A Delsarte–Yudin test of the axes through an eigenspace embedding of the dual polar graph of Sp(6, 2) as a ground state of 1/(r² + 1) on ℝP³⁴

N = 135 undirected axes in ℝ³⁵ act as classical particles. Two at an angle θ have the distance r = sin θ. The energy E sums 1/(r² + 1) over all 9045 pairs, and E₀ is its minimum. The candidate is the axes through the vertices of the dual polar graph of Sp(6, 2), which is distance-regular with intersection array {14, 12, 8; 1, 3, 7}, projected on the eigenspace 5 of its adjacency matrix and normalized.

Bounds are rounded outwards (lower ones down, upper ones up). Unlike other decimals, differences from a bound (also as percentages) use its printed value.

A vertex has 14, 56, 64 others at graph distances 1, 2, 3. The eigenvalue equation for the inner products t_i at distance i reads 14t₁ = 5, 1 + t₁ + 12t₂ = 5t₁, 3t₁ + 3t₂ + 8t₃ = 5t₂, so they are 5/14, 1/28, −1/8. Their squares sum to 27/7 over all vertices, which confirms the dimension 135/(27/7) = 35. For axes these inner products are squared.

With t = cos²θ, a pair has f(t) = 1/(2 − t). The zonal polynomials of ℝP³⁴ are P₁ = (35t − 1)/34, P₂ = (481t² − 74t + 1)/408, P₃ = (22919t³ − 7995t² + 585t − 5)/15504, P₄ = (248583t⁴ − 148092t³ + 24682t² − 1148t + 7)/124032, P₅ = (240499t⁵ − 212205t⁴ + 60630t³ − 6450t² + 215t − 1)/82688, … Decimals are calculated from unrounded values, and then rounded.
t | partners n | f | P₁ | P₂ | P₃ | P₄ | P₅
1/784 | 56 | 784/1567 | −107/3808 | 0.0022216 | −0.00027521 | 4.4953×10⁻⁵ | −8.9025×10⁻⁶
1/64 | 64 | 64/127 | −29/2176 | −53/557056 | 0.00014681 | −4.4035×10⁻⁵ | 1.2136×10⁻⁵
25/196 | 14 | 196/367 | 97/952 | −7853/5224576 | −0.00083171 | 0.00016618 | −9.0098×10⁻⁶
So E/N = ½ Σ n f = 33.87334. The candidate's structure factors S_k = 1 + Σ n P_k are S₁ = 0, S₂ = 192699/175616, S₃ = 0.98234, S₄ = 1.0020, S₅ = 1.0002, so it's a 1-design. Any configuration's S_k are sums of squares, and for h = Σ c_k P_k,
2E/N = 135c₀ − h(1) + Σ n (f − h) + Σ_(k≥1) c_k S_k.
A bound needs h ≤ f and c₁, c₂, … ≥ 0.

Interpolating f at its own 1/784, 1/784, 1/64, 1/64, 25/196, 25/196 gives Newton coefficients 784/1567, 0.2503192, 0.1261451, 0.06356918, 0.03394976, 0.0181312, and h = 0.5074528 + 0.2634583 P₁ + 0.1279129 P₂ + 0.05814129 P₃ + 0.0234621 P₄ + 0.006233843 P₅. It proves E₀/N ≥ 33.7597, and misses the candidate by (c₂S₂ + c₃S₃ + c₄S₄ + c₅S₅)/2 ≈ 0.114.

With S₁ = 0 the 134 partners have the mean t = 10/469, so Jensen's inequality suggests a tangent nearby. At t = 1/47, f = 47/93 and f′ = 2209/8649, so the tangent is h = 17061/33635 + (75106/302715) P₁. The slack f − h = (2209/8649)(t − 1/47)²/(2 − t) is nonnegative on [0, 1). Hence E₀/N ≥ (135c₀ − h(1))/2 = (135 × 17061/33635 − 6533/8649)/2, and
33.8609 ≤ E₀/N ≤ 33.8734.

These bounds differ by 0.0125, which is 9.9% of the 0.126 saved over random positions. Of the slack, 11.6% comes from t = 1/784, 1.1% from t = 1/64 and 87.3% from t = 25/196.